Six impenetrable particles of unequal masses

Point particles of masses 1, 3, 4, 4, 6 and 6 keep that order in a hard box of length 1. H = −Σ(1/mᵢ)∂ᵢ², and ψ vanishes at every contact, so this is a billiard in a 6-simplex. Bound its ground energy E, in units of π².

Bounds are rounded outwards (lower ones down, upper ones up). Percentages come from the printed bounds.

Equal masses m are free fermions with E = 91/m, and adding mass lowers E, so 91/6 ≤ E ≤ 91.

Let s₀, …, s₆ be the gaps. Their product φ is positive, and its local energy Hφ/φ, whose minimum is a lower bound (Barta), is 2/(s₀s₁) + 2/(3s₁s₂) + 1/(2s₂s₃) + 1/(2s₃s₄) + 1/(3s₄s₅) + 1/(3s₅s₆). Apply AM–GM with the weights (8, 3, 4, 4, 3, 4)/26. The resulting monomial is least at s = (8, 11, 7, 8, 7, 7, 4)/52, so π²E ≥ 8×26³/(4⁴·7²¹·8²⁴·9³·11¹¹·16⁸·18³·24⁴)^(1/26), or E ≥ 18.47.

Dropping the kinetic energy of every (k + 1)-th particle turns it into a wall that may stand anywhere. A block between walls costs e/length², and by Hölder the blocks together cost at least (Σ∛e)³. Unequal blocks are triangles and tetrahedra, certified by finite elements. Their e and all cube roots are rounded down.

k | frozen particles | blocks' masses and e | cost
1 | 1, 3, 5 | (3) 1/3; (4) 1/4; (6) 1/6 | (0.693 + 0.629 + 0.550)³ ≥ 6.560
1 | 2, 4, 6 | (1) 1; (4) 1/4; (6) 1/6 | (1 + 0.629 + 0.550)³ ≥ 10.34
2 | 1, 4 | (3, 4) 1.450; (6, 6) 5/6 | (1.131 + 0.941)³ ≥ 8.895
2 | 2, 5 | (1) 1; (4, 4) 5/4; (6) 1/6 | (1 + 1.077 + 0.550)³ ≥ 18.12
2 | 3, 6 | (1, 3) 3.111; (4, 6) 1.031 | (1.459 + 1.010)³ ≥ 15.05
3 | 1, 5 | (3, 4, 4) 3.888; (6) 1/6 | (1.572 + 0.550)³ ≥ 9.555
3 | 2, 6 | (1) 1; (4, 4, 6) 3.062 | (1 + 1.452)³ ≥ 14.74
3 | 3 | (1, 3) 3.111; (4, 6, 6) 2.713 | (1.459 + 1.394)³ ≥ 23.22
3 | 4 | (1, 3, 4) 6.752; (6, 6) 5/6 | (1.890 + 0.941)³ ≥ 22.68

Each particle moves in k of its k + 1 rows, so E ≥ 6.560 + 10.34 ≥ 16.90, E ≥ (8.895 + 18.12 + 15.05)/2 ≥ 21.03 and E ≥ (9.555 + 14.74 + 23.22 + 22.68)/3 ≥ 23.39. From above, try Πsᵃ, with a power a for each gap.

gap | adjacent Σ1/m | a | Σ(1/m)/(2a − 1) | mean s
s₀ | 1 | 7/4 | 2/5 | 4.5/27.5 = 0.164
s₁ | 1 + 1/3 = 4/3 | 2 | 4/9 | 5/27.5 = 0.182
s₂ | 1/3 + 1/4 = 7/12 | 3/2 | 7/24 | 4/27.5 = 0.145
s₃ | 1/4 + 1/4 = 1/2 | 3/2 | 1/4 | 4/27.5 = 0.145
s₄ | 1/4 + 1/6 = 5/12 | 5/4 | 5/18 | 3.5/27.5 = 0.127
s₅ | 1/6 + 1/6 = 1/3 | 5/4 | 2/9 | 3.5/27.5 = 0.127
s₆ | 1/6 | 1 | 1/6 | 3/27.5 = 0.109

With Σ(2a + 1) = 27.5 and the fourth column's sum, Dirichlet's integral gives π²E ≤ 26.5×25.5×(739/360)/4. A polynomial factor improves on it:

degree | terms | E ≤ | excess over 23.39 | time
0 | 1 | 35.14 | 50% | 6 ms
1 | 7 | 34.60 | 48% | 6 ms
2 | 28 | 31.86 | 36% | 8 ms
3 | 84 | 31.12 | 33% | 10 ms

So 23.39 ≤ E ≤ 31.12, where the lower bound is that of k = 3. The last trial state has the mean gaps (0.173, 0.193, 0.148, 0.140, 0.129, 0.120, 0.097).